Anticommutation bounds for the Kitaev–Ising model on a trivalent cage of 2 triangles, 4 quadrilaterals, 2 hexagons and 2 heptagons

With Pauli matrices X, Y, Z on 16 sites, H is the sum of
−ZᵢZⱼ − XᵢXⱼ on i–j = 1–6, 2–12, 3–11, 4–5, 7–14, 8–9, 10–16, 13–15
−ZᵢZⱼ − YᵢYⱼ on i–j = 1–2, 3–4, 5–8, 6–7, 9–16, 10–11, 12–13, 14–15
−2ZᵢZⱼ on i–j = 1–4, 2–3, 5–6, 7–8, 9–10, 11–12, 13–14, 15–16
Bound its lowest eigenvalue E₀.

Bounds, including those on the stars' eigenvalues, are rounded outwards (lower ones down, upper ones up). Percentages come from the printed bounds.

The 40 terms alone give E₀ ≥ −32×1 − 8×2 = −48. If strings P anticommute in pairs, (Σ cP)² = Σ c². Split H into such groups, and add up their minima:
  −X₁X₆ − Y₆Y₇ − 2Z₅Z₆ ≥ −√6
  −X₂X₁₂ − Y₁Y₂ − 2Z₂Z₃ ≥ −√6
  −X₃X₁₁ − Y₁₀Y₁₁ − 2Z₁₁Z₁₂ ≥ −√6
  −X₄X₅ − Y₃Y₄ − 2Z₁Z₄ ≥ −√6
  −X₇X₁₄ − Z₆Z₇ ≥ −√2
  −X₈X₉ − Y₅Y₈ − 2Z₇Z₈ ≥ −√6
  −X₁₀X₁₆ − Y₉Y₁₆ − 2Z₉Z₁₀ ≥ −√6
  −X₁₃X₁₅ − Y₁₂Y₁₃ − 2Z₁₃Z₁₄ ≥ −√6
  −Y₁₄Y₁₅ − 2Z₁₅Z₁₆ ≥ −√5
  the 15 terms left, one by one, ≥ −15
So E₀ ≥ −15×1 − 7×√6 − √2 − √5 ≥ −35.797.

Halving some terms between two groups does better:
  −Z₁Z₆ − 0.5Y₆Y₇ ≥ −√1.25
  −0.5X₁X₆ − Z₁Z₂ ≥ −√1.25
  −0.5X₁X₆ − Z₆Z₇ ≥ −√1.25
  −Z₂Z₁₂ − 0.5Y₁Y₂ ≥ −√1.25
  −0.5X₂X₁₂ − 0.5Y₁Y₂ − 2Z₂Z₃ ≥ −√4.5
  −0.5X₂X₁₂ − 0.5Y₁₂Y₁₃ − 2Z₁₁Z₁₂ ≥ −√4.5
  −Z₃Z₁₁ − 0.5Y₁₀Y₁₁ ≥ −√1.25
  −0.5X₃X₁₁ − Z₃Z₄ ≥ −√1.25
  −0.5X₃X₁₁ − Z₁₀Z₁₁ ≥ −√1.25
  −Z₄Z₅ − 0.5Y₃Y₄ ≥ −√1.25
  −0.5X₄X₅ − 0.5Y₃Y₄ − 2Z₁Z₄ ≥ −√4.5
  −0.5X₄X₅ − 0.5Y₅Y₈ − 2Z₅Z₆ ≥ −√4.5
  −Z₇Z₁₄ − 0.5Y₆Y₇ ≥ −√1.25
  −0.5X₇X₁₄ − Z₁₄Z₁₅ ≥ −√1.25
  −0.5X₇X₁₄ − 0.5Y₁₄Y₁₅ − 2Z₁₃Z₁₄ ≥ −√4.5
  −Z₈Z₉ − 0.5Y₉Y₁₆ ≥ −√1.25
  −0.5X₈X₉ − Z₅Z₈ ≥ −√1.25
  −0.5X₈X₉ − 0.5Y₅Y₈ − 2Z₇Z₈ ≥ −√4.5
  −Z₁₀Z₁₆ − 0.5Y₁₀Y₁₁ ≥ −√1.25
  −0.5X₁₀X₁₆ − Z₉Z₁₆ ≥ −√1.25
  −0.5X₁₀X₁₆ − 0.5Y₉Y₁₆ − 2Z₉Z₁₀ ≥ −√4.5
  −Z₁₃Z₁₅ − 0.5Y₁₂Y₁₃ ≥ −√1.25
  −0.5X₁₃X₁₅ − Z₁₂Z₁₃ ≥ −√1.25
  −0.5X₁₃X₁₅ − 0.5Y₁₄Y₁₅ − 2Z₁₅Z₁₆ ≥ −√4.5
So E₀ ≥ −16×√1.25 − 8×√4.5 ≥ −34.860.

Or split H into stars, each with half of each of one site's bonds. Their lowest eigenvalues are at least −2.159 for {1…16}, so E₀ ≥ −34.544.

From above, take a stabilizer state with Z₁Z₆ = Z₂Z₁₂ = Z₃Z₁₁ = Z₄Z₅ = Z₇Z₁₄ = Z₈Z₉ = Z₁₀Z₁₆ = Z₁₃Z₁₅ = Z₁Z₂ = Z₃Z₄ = Z₅Z₈ = Z₆Z₇ = Z₉Z₁₆ = Z₁₂Z₁₃ = Z₁Z₄ = +1. Then Z₁₀Z₁₁ = Z₃Z₁₁·Z₄Z₅·Z₈Z₉·Z₁₀Z₁₆·Z₃Z₄·Z₅Z₈·Z₉Z₁₆ = +1, Z₁₄Z₁₅ = Z₁Z₆·Z₂Z₁₂·Z₇Z₁₄·Z₁₃Z₁₅·Z₁Z₂·Z₆Z₇·Z₁₂Z₁₃ = +1, Z₂Z₃ = Z₁Z₂·Z₃Z₄·Z₁Z₄ = +1, Z₅Z₆ = Z₁Z₆·Z₄Z₅·Z₁Z₄ = +1, Z₇Z₈ = Z₁Z₆·Z₄Z₅·Z₅Z₈·Z₆Z₇·Z₁Z₄ = +1, Z₉Z₁₀ = Z₁₀Z₁₆·Z₉Z₁₆ = +1, Z₁₁Z₁₂ = Z₂Z₁₂·Z₃Z₁₁·Z₁Z₂·Z₃Z₄·Z₁Z₄ = +1, Z₁₃Z₁₄ = Z₁Z₆·Z₂Z₁₂·Z₇Z₁₄·Z₁Z₂·Z₆Z₇·Z₁₂Z₁₃ = +1 and Z₁₅Z₁₆ = Z₂Z₁₂·Z₄Z₅·Z₈Z₉·Z₁₃Z₁₅·Z₁Z₂·Z₅Z₈·Z₉Z₁₆·Z₁₂Z₁₃·Z₁Z₄ = +1. The other 16 terms average 0, as each anticommutes with one of these (X₁X₆ with Z₁Z₂, X₂X₁₂ with Z₁Z₂, X₃X₁₁ with Z₃Z₄, X₄X₅ with Z₃Z₄, X₇X₁₄ with Z₆Z₇, X₈X₉ with Z₅Z₈, X₁₀X₁₆ with Z₉Z₁₆, X₁₃X₁₅ with Z₁₂Z₁₃, …). So E₀ ≤ −8×2 − 16×1 = −32.

A Lanczos vector on 65,536 states certifies E₀ ≤ −33.33208. Relative to that upper bound, the groups are 4.6% off, the stars 3.6% and the stabilizer state 4.0%. A moment bound minimizes ⟨H⟩ requiring only ⟨O†O⟩ ≥ 0, for O in the span of 1 and:
  the 48 single Paulis (120 moments after symmetry): no gain over −48
  the 40 terms, knowing only which anticommute (Lovász): E₀ ≥ −34.553, 3.7% off
  the terms, with their true products (378 moments): E₀ ≥ −34.548, 3.6% off
  + all strings on a site or bond (1566 moments, 1 s): E₀ ≥ −33.689, 1.1% off
  + products of touching terms (3657 moments, 18 s): E₀ ≥ −33.350, 0.054% off

Uncertified means of each type of term:
term | Lovász | last relaxation | a ground state
ZZ on 1–6, 2–12, 3–11, … | 0.952 | 0.970 | 0.972
XX | 0.306 | 0.171 | 0.166
ZZ on 1–2, 3–4, 5–8, … | 0.952 | 0.970 | 0.972
YY | 0.306 | 0.171 | 0.166
ZZ on 1–4, 2–3, 5–6, … | 0.902 | 0.944 | 0.945